Two-sided bounds on the π ionization energies of 2-cyanopyridine

2-Cyanopyridine, C₆H₄N₂, is the planar ring N–C(CN)–CH–CH–CH–CH, numbered 1 to 6 in that order, with C7–N8 on C2. The ring atoms lie on a circle in the yz plane, with z pointing from its centre to N1 and numbers increasing from +z towards +y, and outside bonds are radial. It has N1–C2 = 1.33, C2–C3 = 1.41, C3–C4 = 1.40, C4–C5 = 1.40, C5–C6 = 1.40, C6–N1 = 1.33, C2–C7 = 1.44, C7–N8 = 1.16 and C–H = 1.09 Å. Ĥ is the Coulomb Hamiltonian of 8 π electrons (46 more are frozen) in 8 orbitals: π₁² π₂² π₃² π₄² of Hartree–Fock (RHF) in cc-pVDZ, and the 4 virtual π combinations closest to the STO-3G space. Its rounded integrals define a finite-basis problem, not the continuum one. Energies are in eV, with totals counted from E(RHF) = −338.447 Eh. The Fock levels are π₁ −15.87 (26% on C2), π₂ −13.27, π₃ −11.01 (35% on C4), π₄ −9.97, π₅ 4.05 (25% on C2), π₆ 5.18 (32% on C6), π₇ 9.22 (29% on C7) and π₈ 12.32 (23% on C2). Percentages are uncertified weights of orbitals on atoms and, below, of vectors in excitations i → a of the RHF determinant (only the largest are listed).

ψ is the lowest of 1764 ¹A′ states (in Cs). Bound the vertical ionization energies I₁ ≤ I₂ ≤ …, counted within each symmetry, to ²A″ states of C₆H₄N₂⁺ in the same orbitals, with trial spaces of up to n + 1 holes and n particles (1h, 2h1p, …) and sharp floors under higher levels. Bounds are rounded outwards. Widths are taken from the printed bounds; other table entries, intermediate steps and diagnostics use unrounded values.

As exceptions, the intervals for I + ε and comparisons between bounds come from the printed numbers. In the tables, the Ritz value θ₁ is an upper bound, and so is rounded up.

A converged Temple bound fixes ψ's energy at −2.6696. Counted from there, Ritz values θ_j are upper bounds on I_j. Let W be the Gram matrix of their residuals, with W₁₁ = σ₁². Let β_m be level m + 1, rounded down after an untimed diagonalization and proved by a Cholesky factorization, so that I_(m+1) ≥ β_m. If θ_m < β_m, the eigenvalues of the m×m matrix θ_j δ_jk − W_jk/√((β_m − θ_j)(β_m − θ_k)) are lower bounds on I₁ to I_m (Lehmann; Temple for m = 1).

²A″ has 2352 states, beginning with 88% π₄ hole, 85% π₃ hole, 74% π₂ hole and 63% π₁ hole, and β₁ = 10.87, β₂ = 12.89 and β₃ = 14.46. The bare π₄ hole has θ = 9.966 + 2.670, and 21% of its variance is from 2h1p terms; its largest part is 6.8% π₃² π₄ → π₆². At 3h2p, θ₁ = 10.204, θ₂ = 11.072, W₁₁ = 6.795, W₂₂ = 7.612 and |W₁₂| = 0.06569. Temple gives I₁ ≥ 10.204 − 6.795/(10.87 − 10.204) ≈ 0.00. For m = 2 the diagonal is 10.204 − 6.795/2.686 = 7.67 and 11.072 − 7.612/1.818 = 6.88, and the coupling 0.06569/√(2.686×1.818) = 0.0297, so I₁ ≥ 6.88 and I₂ ≥ 7.67.
space | size | ms | θ₁ | σ₁ | I₁ ≥ (m = 1) | I₁ ≥ (m = 2) | I₁ ≥ (m = 3) | I₂ without β₁ | I₃ without β₂
1h | 4 | 16 | 12.64 | 7.42 | – | – | – | ≤ 13.69 | ≤ 15.94
2h1p | 68 | 17 | 11.84 | 6.54 | – | −209 | – | [−28.81, 12.70] | ≤ 14.79
3h2p | 412 | 28 | 10.21 | 2.61 | 0.00 | 6.88 | 6.57 | [8.60, 11.08] | [8.82, 13.16]
4h3p | 1176 | 210 | 10.11 | 1.84 | 5.69 | 8.89 | 9.32 | [9.93, 10.95] | [10.71, 12.98]
5h4p | 1940 | 1400 | 10.036 | 0.428 | 9.816 | 9.971 | 9.993 | [10.812, 10.876] | [12.76, 12.91]
6h5p | 2284 | 2200 | 10.034 | 0.219 | 9.975 | 10.016 | 10.022 | [10.857, 10.873] | [12.864, 12.898]
At 4h3p, m = 3 is 5.6 times as tight as Temple.

The best bounds, including those from β, compare with Koopmans' theorem (ε is the Fock level, as rounded) as follows, for the distinct tabulated levels enclosed to within 2 eV:
state | largest part | I | width/I | Koopmans' −ε | I + ε
1 ²A″ | 88% π₄ hole | [10.022, 10.034] | 0.12% | 9.97 | [0.052, 0.064]
2 ²A″ | 85% π₃ hole | [10.87, 10.873] | 0.028% | 11.01 | [−0.140, −0.137]
3 ²A″ | 74% π₂ hole | [12.89, 12.898] | 0.062% | 13.27 | [−0.380, −0.372]